Stretching zero-point energy of tetrafluorogermane

Consider the 4 bonds of tetrafluorogermane (SMILES [F][Ge]([F])([F])[F]), leaving out all other motion: 1, 2, 3 and 4 are Ge–F (1.706 Å, a = 1.81 Å⁻¹). With Δrᵢ a bond's extension and aᵢ its Morse parameter, let xᵢ = aᵢΔrᵢ ∈ ℝ, pᵢ = −i∂/∂xᵢ and yᵢ = 1 − exp(−xᵢ). Wilson's kinetic matrix and B3LYP/def2-SVP force constants, rounded and without couplings under 0.4%, give symmetric matrices g and f. In cm⁻¹, H = p·gp + y·fy, with

p·gp = 3.65(p₁² + p₂² + p₃² + p₄²) − 0.5(p₁p₂ + p₁p₃ + p₁p₄ + p₂p₃ + p₂p₄ + p₃p₄),
y·fy = 41400(y₁² + y₂² + y₃² + y₄²) + 1400(y₁y₂ + y₁y₃ + y₁y₄ + y₂y₃ + y₂y₄ + y₃y₄).

Bound its lowest eigenvalue E. All claims are about this model, not about experiment.

Bounds, including any figure marked "at least" or "at most", are rounded outwards (lower ones down, upper ones up); within lower bounds, ε and d·η/2 are rounded up, and the bonds' energies down, while the full N is shrunk slightly. The percentages below come from the printed numbers.

Uncoupled, each bond would be a Morse oscillator with energy √(gᵢᵢfᵢᵢ) − gᵢᵢ/4, in all 4·387.816 = 1551.264. Since |2gᵢⱼpᵢpⱼ| ≤ ε(gᵢᵢpᵢ² + gⱼⱼpⱼ²) for ε = |gᵢⱼ|/√(gᵢᵢgⱼⱼ), and likewise for f, paying for the cross terms leaves the shares (0.793, 0.793, 0.793, 0.793) of the gᵢᵢ and (0.949, 0.949, 0.949, 0.949) of the fᵢᵢ. So E ≥ 4·336.49 = 1345.96, and with one quantum in bond 1 the next level is at least 2014.62.

Completing a square with any vector field F(x) gives p·gp ≥ div F − F·g⁻¹F. Take F = N(y − η) for a matrix N with diagonal d, so that div F = Σdᵢ(1 − yᵢ), and put η = f⁻¹d/2. What remains is a quadratic form, and

E ≥ tr N − d·η/2 whenever f − Nᵀg⁻¹N ⪰ 0.

For N = diag(355.1, 355.1, 355.1, 355.1) that matrix has the pivots 6280, 5590, 4200, 74.0, and E ≥ 1420.4 − 2.90. The choice N = √(gf) makes the matrix vanish. Its trace is half the sum of the harmonic frequencies 710.4, 796.8, 796.8, 796.8, which before their rounding is at least 1550.4040. It has d = (387.60, 387.60, 387.60, 387.60) and η = (0.00446, 0.00446, 0.00446, 0.00446), whose unrounded values give d·η/2 ≤ 3.4537. A rounded version that passes the test exactly is N = [387.59, −10.81, −10.81, −10.81; −10.81, 387.59, −10.81, −10.81; −10.81, −10.81, 387.59, −10.81; −10.81, −10.81, −10.81, 387.59], which gives 1546.906.

From above, take the product of exp(−bᵢ(1 − mᵢ)xᵢ + bᵢyᵢ), with b = (106.5, 106.5, 106.5, 106.5) and means ⟨y⟩ = m = (0.00447, 0.00447, 0.00447, 0.00447). Its energy is 773.97 (kinetic) + 773.99 (variances) + 3.48 (m·fm). Ritz's method multiplies it by polynomials in y. Each distance below is to the best opposite bound, 1546.957714 or 1546.957791, relative to the anharmonic correction 3.4537.

method | bound | distance | time
N diagonal | ≥ 1417.50 | 3750% | 30 ms
N full (16 entries) | ≥ 1546.9503 | 0.22% | 6 ms
degree 0 (1 function) | ≤ 1551.5 | 132% | 30 ms
degree 2 (15 functions) | ≤ 1547.004 | 1.3% | 30 ms
degree 4 (70 functions) | ≤ 1546.95835 | 0.018% | 30 ms
degree 6 (210 functions) | ≤ 1546.957791 | 0.0022% | 60 ms

Temple's inequality, with the variance 0.03536 at degree 6 and the next level's bound 2014.62, gives E ≥ 1546.957714. That beats the full N. So 1546.957714 ≤ E ≤ 1546.957791 for tetrafluorogermane, and the uncoupled value is too high by at least 4.3.

Relative to the diagonal, bonds 1 and 2 are coupled by −0.068 in g and 0.017 in f, and their y's have correlation −0.043 in the Ritz state. Ignoring it in every pair costs at most 130 from below (N diagonal) and at most 4.6 from above (a product).

Gaps and ratios use the printed bounds unless stated. Intermediate decimals and uncertified values are each rounded from full precision. The final lower bound is from Temple's inequality. The rounded N that is printed proves less.